Casimir inequalities for the spin-½ Heisenberg J₁–J₂ chain

Each site n ∈ ℤ has a spin Sₙ of length ½ (ħ = 1), and

H = Σₙ [Sₙ·Sₙ₊₁ + 2 Sₙ·Sₙ₊₂].

Bound the ground-state energy per site, e, in exact rationals by adding angular momenta.

Bounds and percentage ranges are rounded outwards (lower ends down, upper ends up), but a fraction's decimal after ≈ is rounded to the nearest. The gap and percentages come from the printed bounds.

Averaged over n, let x = ⟨Sₙ·Sₙ₊₁⟩ and y = ⟨Sₙ·Sₙ₊₂⟩, so that e = x + 2y. A block here is two groups of spins, with one coupling inside each and one between them. The pairs in a group of total length A add up to [A(A + 1) − Σs(s + 1)]/2, and groups of lengths A ≥ B have a scalar product in [−B(A + 1), AB]. A block's lowest level is a linear inequality on the means, and a linear program combines these.

Single bonds give x ≥ −3/4 and y ≥ −3/4, so e ≥ −3/4 − 3/2 = −9/4 = −2.25.

Blocks of three spins:
- (S₁ + S₂ + S₃)² ≥ 3/4 (spin ½ or more) puts its three pairs' sum at or above (3/4 − 3×3/4)/2, so 2x + y ≥ −3/4 (the last optimum had −9/4).
- S₃·(S₁ + S₅) ≥ −½×(1 + 1), so y ≥ −1/2 (was −3/4).
Then e = (1/2)(2x + y) + (3/2)y ≥ −3/8 − 3/4 = −9/8 = −1.125. An optimal point is x = −1/8, y = −1/2. Such blocks of four, five or six gain nothing in x and y alone.

Bring in the uncoupled p = ⟨Sₙ·Sₙ₊₄⟩, which must cancel in the end:
- With S₃ + S₅ of length 0 or 1, 2 (S₃ + S₅)·(S₁ + S₄ + S₇) + 5 S₃·S₅ is at least 0 − 15/4 = −15/4 or −5 + 5/4 = −15/4, so 4x + 9y + 4p ≥ −15/4.
- S₁·S₅ ≤ ½×½, so p ≤ 1/4.
Then e = (1/14)(2x + y) + (3/14)(4x + 9y + 4p) − (6/7)p ≥ −3/56 − 45/56 − 3/14 = −15/14 ≈ −1.0714. An optimal point is x = −1/7, y = −13/28, p = 1/4.

Bring in the uncoupled q = ⟨Sₙ·Sₙ₊₃⟩, which must cancel in the end:
- With S₁ + S₂ + S₄ + S₅ of length 0, 1 or 2, 4 S₃·(S₁ + S₂ + S₄ + S₅) + S₁·S₂ + S₁·S₄ + S₁·S₅ + S₂·S₄ + S₂·S₅ + S₄·S₅ is at least 0 − 3/2 = −3/2, −4 − 1/2 = −9/2 or −6 + 3/2 = −9/2, so 10x + 9y + p + 2q ≥ −9/2.
- With S₁ + S₂ of length 0 or 1, −2 S₅·(S₁ + S₂) + S₁·S₂ is at least 0 − 3/4 = −3/4 or −1 + 1/4 = −3/4, so x − 2p − 2q ≥ −3/4.
- (S₁ + S₃ + S₅)² ≥ 3/4 (spin ½ or more) puts its three pairs' sum at or above (3/4 − 3×3/4)/2, so 2y + p ≥ −3/4.
Then e = (1/11)(10x + 9y + p + 2q) + (1/11)(x − 2p − 2q) + y + (1/11)(2y + p) ≥ −9/22 − 3/44 − 1/2 − 3/44 = −23/22 ≈ −1.0455. An optimal point is x = −1/22, y = −1/2, p = 1/4, q = 9/88.

All two-group blocks of up to six among seven consecutive spins, with 6 unknowns, stay at −23/22. The uncoupled p and q were picked with hindsight, by trying subsets of the means in this program's certificate.

From above, take products of blocks in which two groups at full length are coupled to their least total spin. The projection theorem gives the moments, and a bond between blocks has their product. Periods of 1, 2, 3, 4 and 6 sites were searched.
- Single spins, repeated every four sites: point S₁, S₄ up and S₂, S₃ down. Then x = (−2×1/4 + 2×1/4)/4 = 0 and y = −1/4, so e ≤ −1/2 = −0.5.
- Pairs, repeated every four sites: couple S₁ with S₃ to a singlet, so that ⟨S₁·S₃⟩ = −3/4; likewise S₂ with S₄. Then x = 0 and y = (−2×3/4 + 2×0)/4 = −3/8, so e ≤ −3/4 = −0.75.
- Up to four spins: nothing lower was found.

Numerically, weighted clusters of 13 spins certify e ≥ −0.927 (3 s), and a matrix-product state of bond dimension 32 certifies e ≤ −0.898 (1 s). The gap between the rational bounds −23/22 and −3/4 is 0.295, about 33% of |e| ≈ 0.898. By the numerical bounds, the rational lower bound's own error is 40 to 50% of that gap.

The matrix-product state has x = −0.034, y = −0.432, p = 0.171 and q = 0.041 (uncertified). Its excess over −23/22 is the sum of each inequality's slack times its multiplier:

inequality | slack | multiplier | product
10x + 9y + p + 2q ≥ −9/2 | 0.525 | 1/11 | 0.048
x − 2p − 2q ≥ −3/4 | 0.292 | 1/11 | 0.027
y ≥ −1/2 | 0.068 | 1 | 0.068
2y + p ≥ −3/4 | 0.057 | 1/11 | 0.005

These products, from the rounded means, add up to 0.148.

With coupling J on the y bonds, e = x + Jy. Keep to coupled pairs. Other blocks then matter too:
- S₂·(S₁ + S₃) ≥ −½×(1 + 1), so x ≥ −1/2.

J | optimal x, y | e ≥
0 to 1/2 | −1/2, 1/4 | −1/2 + (1/4)J
1/2 to 4 | −1/8, −1/2 | −1/8 − (1/2)J